Band bottom of a hexagonal array of quantum dots with space group P3̄m1

A particle in the infinite continuum has H = −∇²/(4π²) + V. The cell is spanned by two unit vectors 120° apart and a perpendicular one of length 0.8. With centres in fractional coordinates, V = −0.8 in balls of radius 0.18 centred at (1/3, 2/3, 0.4) and (2/3, 1/3, 0.6); and V = 0 elsewhere. Bound its least energy E₀.

Bounds are rounded outwards (lower ones down, upper ones up), and each term in a sum's upper bound is rounded up. Percentage widths come from the printed numbers.

The balls fill f = 2×(4π/3)×0.18³/(0.8×√3/2) ≈ 0.07052 of the cell. So ⟨V⟩ ≈ −0.05642, its variance is σ² ≈ 0.04195, and −0.8 ≤ E₀ ≤ −0.0564. Wave vectors are listed in the reciprocal basis, so exp(2πi G·r) is periodic for integers G = (h, j, l), and |G|² = (4/3)[h² + hj + j² + 1.171875l²]. The ground state is periodic, and every wave but the constant has kinetic energy t = |G|² ≥ 4/3. Temple's bound is ⟨V⟩ − σ²/(4/3 − 0.8 − ⟨V⟩) ≥ −0.1276. Capping all those t at 4/3 lowers H to 4/3 + V minus 4/3 times the projector on the constant. So E is a lower bound if 4/3 + V − E is positive, with harmonic mean at least 4/3. At E = −0.1159 that mean is 1/(0.07052/(4/3 − 0.6841) + 0.92948/(4/3 + 0.1159)) ≈ 1.33337.

The Fourier coefficients are V(G) = V f F S, where F = 3(sin x − x cos x)/x³ at x = 2π|G| × radius, and S is the mean of exp(−2πi G·r) over the centres. Let w sum |V(G)|² over a set of equivalent G, so that by Parseval the w total σ². Off the constant, H ≥ t − 0.8, so by the Schur complement any E below 8/15 with Σ w/(t − 0.8 − E) ≤ ⟨V⟩ − E is a lower bound. Try E = −0.0745, with F and w calculated from unrounded values:

G | count | t | x | F | S | w | w/(t − 0.7255) ≤
(1, 0, 0) | 6 | 4/3 | 1.31 | 0.840 | −0.5 | 0.003365 | 0.00554
(0, 0, 1) | 2 | 1.5625 | 1.41 | 0.814 | −0.809 | 0.002760 | 0.00330
(1, 0, 1) | 6 | 139/48 | 1.92 | 0.675 | −0.105 | 9.52×10⁻⁵ | 0.00005
(0, 1, 1) | 6 | 139/48 | 1.92 | 0.675 | 0.914 | 0.007270 | 0.00335
(1, 1, 0) | 6 | 4 | 2.26 | 0.573 | 1 | 0.006281 | 0.00192
(2, 0, 0) | 6 | 16/3 | 2.61 | 0.465 | −0.5 | 0.00103 | 0.00023
(1, 1, 1) | 12 | 5.5625 | 2.67 | 0.447 | −0.809 | 0.005002 | 0.00104
(0, 0, 2) | 2 | 6.25 | 2.83 | 0.398 | 0.309 | 9.62×10⁻⁵ | 0.00002

The remaining 0.01605, or 38% of σ², has t ≥ 331/48 and adds at most 0.00261. The total, 0.01806, is under ⟨V⟩ − E ≥ 0.01808, so E₀ ≥ −0.0745, which beats −0.1159.

In real space, cut out a ball of radius 0.299 around each dot, with a free (Neumann) wall, which can only lower the energy. These don't overlap, and H ≥ 0 between them. At E = −0.1904 the radial solution sin(qr)/r has q ≈ 4.906, no node, and u′/u ≈ −1.525 at r = 0.18. The outer solution, with decay rate 2.742 and no slope at the wall, has the lower value −1.526 there. Joined, they make a positive u with Hu ≥ Eu, so E₀ ≥ −0.1904, which is no better than −0.0745.

Now keep all waves below t = Λ, and write [g] for a function's matrix in them. Schur's bound subtracts ([V²] − [V]²)/(Λ − 0.8 − E) from [V]. Capping the kinetic energy at Λ replaces [V] by [1/(Λ + V − E)]⁻¹ − Λ + E, since a positive g is at least [1/g]⁻¹. Either way, E is a lower bound if t plus that matrix has no eigenvalue below E.

waves | Λ | Ritz (upper) | Schur | capped | width/(⟨V⟩ − E₀) | time
1 | 4/3 | −0.056 | −0.121 | −0.116 | 478% | 2 ms
21 | 4 | −0.063 | −0.076 | −0.075 | 96% | 3 ms
47 | 6.90 | −0.0675 | −0.0712 | −0.0709 | 27% | 5 ms
149 | 14.1 | −0.06878 | −0.06971 | −0.06969 | 7.3% | 22 ms
393 | 26.9 | −0.06885 | −0.06927 | −0.06926 | 3.3% | 0.2 s
977 | 148/3 | −0.06896 | −0.06912 | −0.06912 | 1.3% | 1.9 s

So −0.06912 ≤ E₀ ≤ −0.06896. The table's percentages take ⟨V⟩ − E₀ as 0.01254. From 149 waves on, the width falls about as Λ^−1.4. The Ritz state has kinetic energy 0.015, and 10% of its weight in the balls, which fill 7.1%.

Second-order perturbation theory has Σw/t ≈ 0.00252 + 0.00177 + 0.00003 + 0.00251 + 0.00157 + 0.00019 + 0.00090 + 0.00002, plus at most 0.00233. Its energy, in [−0.0683, −0.0659], is provably too high.

At other strengths:

V scaled by | ⟨V⟩ | capped, one wave | E₀ from 393 waves
−1 | 0.0564 | 0.0358 | [0.04732, 0.04757]
0.25 | −0.0141 | −0.0164 | [−0.01481, −0.01478]
1 | −0.0564 | −0.1159 | [−0.06926, −0.06885]
4 | −0.2257 | −2.0160 | [−0.607, −0.590]